Weighted clusters for the spin-1/2 XY model on the Shastry–Sutherland lattice, J = (0.4, −1), Δ = 0

Spins 1/2 sit on the infinite Shastry–Sutherland lattice (a square lattice with orthogonal diagonal dimers, equivalent to the tiling 3².4.3.4). Its 2D cell has four sites (A1 to A4), and A2(−1,0) is A2 shifted by (−1,0) cells. Each cell's ten bonds form two symmetry classes:
class 1, J₁ = 0.4: A1–A2, A1–A2(−1,0), A1–A3, A1–A3(0,1), A2–A4, A2–A4(0,1), A3–A4, A3–A4(−1,0) (making a connected net)
class 2, J₂ = −1: A1–A4(−1,1), A2–A3 (making dimers)
H = Σ J (SˣᵢSˣⱼ + SʸᵢSʸⱼ + Δ SᶻᵢSᶻⱼ) counts each bond once, with Δ = 0 and ħ = 1. Bound the ground-state energy per site, e.

Bounds are rounded outwards (lower ones down, upper ones up). Unless stated otherwise, gaps and percentages come from the printed numbers.

Let t₁, t₂ be the means of ⟨SˣSˣ + SʸSʸ⟩ over each class and z₁, z₂ those of ⟨SᶻSᶻ⟩ over each class. Then e = 0.8 t₁ − 0.5 t₂. One bond splits by its total Sᶻ, with levels −0.2, 0.2, 0 in class 1; −0.5, 0.5, 0 in class 2. Term by term, e ≥ −2 × 0.2 − (1/2) × 0.5 = −0.6500.

Any state bounds e from above. These repeat a unit along the given cell vectors, perhaps with commuting or disjoint gates on top, so that interval arithmetic can evaluate them on the infinite lattice.
optimized unit | repeated by | e ≤
four unentangled spins | (1,0) (0,1) | −0.325 + 10⁻⁶
four spins with 10 commuting gates exp(−iθSᶻSᶻ), one a bond, in local axes | (1,0) (0,1) | −0.3565
one 16-site cluster | (2,0) (1,−2) | −0.3538
one 16-site cluster joined by four 4-site gates | (2,0) (0,2) | −0.3587

For Anderson's cluster bound, spread one cell's total couplings, 3.2 for t₁, −2 for t₂, 0 for z₁ and 0 for z₂, over the matching terms in a cluster, to make an operator W. Averaged over its symmetry copies, ⟨W⟩ = 4e in the ground state, so e ≥ λ/4 for its lowest eigenvalue λ. The weights can be tuned, and other terms added with weights that cancel over equivalent places, since neither changes that average. These are six of 50 clusters tried with tuned weights, each the best trade-off of bound and simplicity in its size range, except V, picked as a weaker contrast:
I, a class-1 bond with three of its seven neighbours: A1, A2, A3, A4(0,1), A1(1,0)
II, a class-1 bond with five of its seven neighbours: A1, A2, A3, A4, A4(0,1), A1(1,0), A4(−1,1)
III, a triangle with six of its eight neighbours: A1, A2, A3, A4, A4(−1,1), A4(−1,0), A4(0,1), A1(1,0), A1(0,−1)
IV, a class-1 square with its eight neighbours: A1, A2, A4(0,1), A3(0,1), A3, A1(1,0), A2(0,1), A4(−1,1), A4, A1(0,1), A2(−1,0), A3(1,1)
V, a class-2 bond with its six neighbours and four further sites: A1, A4(−1,1), A2(−1,0), A3(0,1), A2, A3, A2(−1,1), A3(−1,1), A1(−1,0), A1(0,1), A4(−1,0), A4(0,1)
VI, a class-2 bond with its six neighbours and six further sites: A1, A4(−1,1), A2(−1,0), A3(0,1), A2(0,1), A3(−1,0), A2, A3, A2(−1,1), A3(−1,1), A1(−1,0), A1(0,1), A4(−1,0), A4(0,1)

The table has certified lower bounds on e, with the number of free weights in brackets. The gap is from a row's best bound to the best trial state's energy, relative to that energy's magnitude, 0.3587.
cluster | sites | bonds by class | equal weights | tuned weights | added pair terms | added four-site terms | gap | seconds
I | 5 | 4+2 | −0.4117 | −0.3988 (8) | −0.3988 (10) | −0.3988 (13) | 11% | <0.1
II | 7 | 6+3 | −0.4003 | −0.3855 (14) | −0.3840 (26) | −0.3834 (120) | 6.9% | 0.5
III | 9 | 8+4 | −0.3955 | −0.3792 (10) | −0.3785 (22) | not run | 5.5% | 0.4
IV | 12 | 16+4 | −0.3861 | −0.3749 (6) | −0.3734 (14) | not run | 4.1% | 1
V | 12 | 16+3 | −0.3976 | −0.3778 (8) | −0.3750 (20) | not run | 4.5% | 2
VI | 14 | 20+5 | −0.3865 | −0.3723 (12) | −0.3709 (28) | not run | 3.4% | 11
On VI, tuned weights close 51% of the gap from −0.3865 and added pair terms 5.0%.

Number the sites of VI from 1 to 14. Each row's terms share its weight evenly.
for | terms | equal weight | mean in a ground state of that W | tuned weight
t₁ | 1–3, 1–4, 2–3, 2–4 | 0.64 | −0.234 | 1.97
t₁ | 1–7, 1–8, 2–9, 2–10 | 0.64 | −0.238 | 0.931
t₁ | 3–11, 3–13, 4–12, 4–14 | 0.64 | −0.285 | 0.46
t₁ | 5–12, 5–14, 6–11, 6–13 | 0.64 | −0.298 | −0.247
t₁ | 7–14, 8–13, 9–12, 10–11 | 0.64 | −0.247 | 0.086
t₂ | 1–2 | −0.4 | 0.336 | −1.7
t₂ | 3–6, 4–5 | −0.8 | 0.340 | −0.476
t₂ | 7–8, 9–10 | −0.8 | 0.385 | 0.176
z₁ | 1–3, 1–4, 2–3, 2–4 | 0 | −0.022 | −0.886
z₁ | 1–7, 1–8, 2–9, 2–10 | 0 | −0.025 | 0.428
z₁ | 3–11, 3–13, 4–12, 4–14 | 0 | −0.042 | 0.234
z₁ | 5–12, 5–14, 6–11, 6–13 | 0 | −0.058 | 0.273
z₁ | 7–14, 8–13, 9–12, 10–11 | 0 | −0.043 | −0.049
z₂ | 1–2 | 0 | −0.091 | −0.686
z₂ | 3–6, 4–5 | 0 | −0.092 | 0.242
z₂ | 7–8, 9–10 | 0 | −0.138 | 0.444
Equal weights let t₁ be −0.298 on 5–12 but −0.234 on the equivalent 1–3. Tuning gives these two terms the weights −0.062 and 0.49, and both means become −0.255 in a mixture of the tuned W's lowest states. For total Sᶻ = 0, 1, 2, 3, 4, W's lowest levels are −1.4892, −1.4848, −1.4646, −1.3976, −1.2788, and no other sector goes below the least of them. With these rounded weights, interval Cholesky factorization proves W ≥ −1.4892, so e ≥ −0.3723.

That optimum still tells apart operators that the lattice makes equivalent. Added terms equalize the sets (a) and (b) in turn, each the best of up to four tried, using two of the 16 further free weights.
set | added terms | mean just before its turn | weight
(a) | SˣSˣ + SʸSʸ on 3–4 | 0.231 | −0.196
(a) | SˣSˣ + SʸSʸ on 11–13, 12–14 | 0.277 | 0.196
(b) | Sᶻ₃Sᶻ₄ | −0.013 | −0.091
(b) | Sᶻ₁₁Sᶻ₁₃, Sᶻ₁₂Sᶻ₁₄ | 0.014 | 0.091
The 16 earlier weights are now 1.557, 0.826, 1.348, −0.539, 0.008, −1.298, −0.828, 0.126, −0.062, 0.24, −0.499, 0.318, 0.003, −0.42, 0.095, 0.325. With this rounding, W ≥ −1.4856, so e ≥ −0.3714, a gain of 0.0009. With unrounded weights, the two steps bring 55% and 45% of the gain. The table's −0.3709 comes from a separate certificate, with all 28 free weights tuned to seven decimals.

The best lower bound is the table's entry for VI with added pair terms, whose certificate isn't printed. So −0.3709 ≤ e ≤ −0.3587, which is 0.0337 to 0.0459 below the unentangled state's −0.325. Quantum Monte Carlo on 1024 sites at temperature 1/40 gives an uncertified −0.3612 ± 0.0001, 80% of the way from the lower bound to the upper.
uncertified mean | optimum of cluster VI | best trial state | difference × coefficient in e
t₁ | −0.2546 | −0.2439 | 0.0086
t₂ | 0.3345 | 0.3272 | 0.0037
z₁ | −0.0263 | −0.0215 | 0.0000
z₂ | −0.0873 | −0.0817 | 0.0000
The last column adds up to 0.0123, which differs from cluster VI's gap of 0.0122 owing to rounding.

Retuning cluster IV, without added terms, at other values of Δ gives these bounds, beside its uncertified means:
Δ | e ≥ | t₁ | t₂ | z₁ | z₂
−0.6 | −0.4037 | −0.20 | 0.41 | −0.01 | −0.16
−0.4 | −0.3913 | −0.22 | 0.39 | −0.02 | −0.14
−0.2 | −0.3816 | −0.24 | 0.37 | −0.02 | −0.12
0.2 | −0.3716 | −0.27 | 0.32 | −0.03 | −0.07
0.4 | −0.3720 | −0.28 | 0.29 | −0.04 | −0.04
0.8 | −0.3879 | −0.27 | 0.22 | −0.08 | 0.02
Used as a trial state at another Δ, the original ground state has energy e + (0.8 z₁ − 0.5 z₂)(Δ), which can't be below that row's bound. Since e ≤ −0.3587, Δ = 0.4 gives 0.8 z₁ − 0.5 z₂ ≥ (−0.3720 + 0.3587)/0.4 ≥ −0.034 and Δ = −0.6 gives 0.8 z₁ − 0.5 z₂ ≤ (−0.4037 + 0.3587)/(−0.6) ≤ 0.075.